Sum-rule bounds on the polarizability of H₂CSH⁺

H₂CSH⁺ has a symmetric H₂C–S unit in the yz plane, with z pointing from C to S, and H′ turned about z by τ from the +y side. It has C–H = 1.10 Å, C–S = 1.63 Å, S–H′ = 1.37 Å, ∠HCS = 121°, ∠CSH′ = 99° and τ = 0°. Ĥ is the Coulomb Hamiltonian of 8 electrons (16 more are frozen) in 8 orbitals: 8a′² 9a′² 10a′² 2a″² of Hartree–Fock (RHF) in aug-cc-pVDZ, and the 4 virtual combinations spanning their coupled response to an electric field along x. Its rounded integrals define a finite-basis problem, not the continuum one. Energies are in Eh, with totals counted from E(RHF) = −436.838 Eh. The Fock levels are 8a′ −0.926 (46% on C), 9a′ −0.863 (41% on C), 10a′ −0.749 (68% on S), 2a″ −0.702 (72% on S), v₁ 0.015, v₂ 0.036, v₃ 0.124 and v₄ 0.240. Percentages are uncertified weights of orbitals on sets of like atoms and, below, of vectors in excitations i → a of the RHF determinant (only the largest are listed).

ψ is the lowest of 900 ¹A′ states (in Cs). An excited state n, at ω above it, has strength s = |⟨n|X|ψ⟩|², where X sums the electrons' coordinates. Bound α_xx = 2Σs/ω in atomic units, from the sums m_k = Σsωᵏ, which are expectation values in ψ, and a sharp floor under ω. Bounds are rounded outwards. Widths are taken from the printed bounds; other table entries, intermediate steps and diagnostics use unrounded values.

X takes ψ into 864 excited ¹A″ states, as 48% 2a″ → v₁, 13% 10a′ → v₂ and 7.4% 8a′ → v₃. The lowest (79% 2a″ → v₁) has ω ≥ Δ = 0.477. Both ψ and Δ come from an untimed diagonalization, and are then verified. The sums are m₀ = 5.70015, m₁ = 3.79846, m₂ = 2.65003 and m₃ = 1.92756. Putting every ω at Δ gives Unsöld's α_xx ≤ 2m₀/Δ = 11.400/0.477 ≈ 23.9. The mean is a₁ = m₁/m₀ = 0.66638, so by convexity α_xx ≥ 11.400/0.66638 ≈ 17.10. With the variance b₁² = m₂/m₀ − a₁² ≈ 0.02084, the worst case is a 2×2 matrix with elements a₁, b₁ and a* that has one level at Δ. That needs a* = 0.477 + 0.02084/(0.66638 − 0.477) ≈ 0.587, so α_xx ≤ 11.400/(0.66638 − 0.02084/0.5871) < 18.08. From m₃ the true element is a₂ ≈ 0.6940, and 11.400/(0.66638 − 0.02084/0.6940) ≈ 17.91 is a lower bound again. In general the sums through m_2k fix k Lanczos steps, and α_xx = 2m₀/(a₁ − b₁²/(a₂ − b₂²/…)). As the derivatives of 1/ω alternate in sign, this is too low when cut off after a_k (Gauss), and too high when closed by the a* that puts a pole at Δ (Radau):
k | a_k | b_k | a* | α_xx ≥ | ≤ | width/middle
1 | 0.6664 | 0.1444 | 0.5871 | 17.10 | 18.08 | 5.6%
2 | 0.6940 | 0.1853 | 0.7983 | 17.915 | 17.972 | 0.32%
3 | 1.503 | 0.5837 | 0.9605 | 17.9441 | 17.9535 | 0.052%
4 | 1.653 | 0.6526 | 1.092 | 17.9489 | 17.9508 | 0.011%

The 4 steps take 5 ms. At k = 2, Gauss puts the rounded strengths 3.121 at 0.535 and 2.579 at 0.825, and Radau 1.731 at 0.477, 3.430 at 0.715 and 0.539 at 0.967. The uncertified spectrum's main lines are 0.915 at 0.477 (79% 2a″ → v₁), 1.69 at 0.542 (78% 10a′ → v₂) and 0.879 at 0.764 (85% 10a′ → v₄). Radau's pole at Δ gives 40% of its bound, and the real level 21% of α_xx. The upper side has 38% of the unrounded slack. The oscillator strengths sum to 2m₁ = 7.60, against 8 active electrons.

For comparison, coupled Hartree–Fock with all electrons and all of aug-cc-pVDZ gives α_xx = 20.2 (uncertified). At a frequency ν < 0.477, 2/ω becomes 1/(ω − ν) + 1/(ω + ν). At k = 4, the ν² coefficient of α_xx lies in [50.95, 51.08], and α_xx(ν) in:
ν | k = 1 | k = 2 | k = 4
0.14 | [17.8, 19.3] | [18.95, 19.07] | [19.0163, 19.0216]
0.29 | [21.1, 24.8] | [23.64, 24.23] | [23.922, 23.986]
0.43 | [29.3, 60.3] | [41.4, 55.2] | [45.4, 49.7]